7 repelling beads joined by 8 springs

Classical beads a to g move in three dimensions. Each of the springs ab, af, bc, bf, cd, ce, ef, eg has the energy r²/2, and each of the 21 pairs of beads adds −ln r, r being their distance. Springs can cross. Enclose the lowest energy E₀.

Bounds are rounded outwards (lower ones down, upper ones up), the best c down, and energies in other dimensions up. Gaps come from the printed bounds.

For any w > 0, −ln r ≥ m(w) − wr²/2 with m = (1 + ln w)/2, and equality at w = 1/r². Giving each pair a weight w leaves Σ m(w) plus a quadratic form in the positions, with the matrix Ω = L − L(w), where L is the springs' graph Laplacian and L(w) that of the weights. So Ω ⪰ 0 proves E₀ ≥ Σ m(w).

Equal weights. The degrees are 2, 3, 3, 1, 3, 3, 1, and det(λ − L) = λ(λ³ − 7λ² + 14λ − 7)(λ³ − 9λ² + 22λ − 11). Its lowest nonzero root, 0.6699, must cover the eigenvalue 7w of L(w), so w = 0.0957 and E₀ ≥ −14.14.

Paths. There are 8, 8, 5 pairs at graph distances D = 1, 2, 3. Try w = c/D². By Cauchy–Schwarz a pair's r² is at most D times the sum of r² along a shortest path, so it loads each spring there by c/D, shared equally among such paths. The loads, divided by c, are
bc ce ef: 1 + 3/2 + 2/3 = 3.1667
cd eg: 1 + 2/2 + 3/3 = 3
ab af bf: 1 + 1/2 + 1/3 = 1.8333
Loads up to 1 keep Ω ⪰ 0, so c ≈ 0.3158. The unrounded c gives m ≈ −0.0763, −0.7695, −1.1750 and E₀ ≥ −12.65. Testing Ω directly allows c = 0.3861, for −10.54.

Free weights. E is convex in the Gram matrix of the beads, so its minimum in 6 dimensions is easy to find, and its unrounded distances give the best w, here rounded down.
pairs | D | r | w | m
ab af | 1 | 1.312 | 0.58 | 0.2276
bc ef | 1 | 1.820 | 0.301 | −0.1003
bf | 1 | 1.161 | 0.741 | 0.3501
cd eg | 1 | 1.743 | 0.329 | −0.0558
ce | 1 | 1.872 | 0.285 | −0.1276
ac ae | 2 | 3.106 | 0.103 | −0.6365
bd fg | 2 | 3.329 | 0.0902 | −0.7029
be cf | 2 | 2.342 | 0.182 | −0.3519
cg de | 2 | 3.429 | 0.085 | −0.7326
ad ag | 3 | 4.637 | 0.0465 | −1.0342
bg df | 3 | 4.061 | 0.0606 | −0.9017
dg | 3 | 4.659 | 0.046 | −1.0396
Ω has the diagonal 0.541, 1.045, 1.715, 0.343, 1.715, 1.045, 0.343, and exact elimination finds only the positive pivots 0.541, 0.719, 1.16, 0.04, 0.03, 0.001. So E₀ ≥ −9.394. Weights of 14 digits (<0.01 s) give −9.378092, and with the best of 150 descents in 3D,
−9.378092 ≤ E₀ ≤ −9.378091.

Relative to the spring energy, which the virial theorem fixes at 10.5, the gap is 45% with equal weights, 31% with paths, 11% with the best c and under 0.0001% with free weights. The relaxed optimum spans 2 dimensions (numerically), with Σx² = 14.5, 13.3 along its principal axes. In a ground state the form ½ Σ Ω_ij x_i·x_j of the 14-digit weights can't exceed their gap, 1×10⁻⁶. Past its lowest 3, the eigenvalues of that Ω exceed 0.90, so the squared distances from a plane sum to at most 3×10⁻⁶. In 1D the best found is −6.114.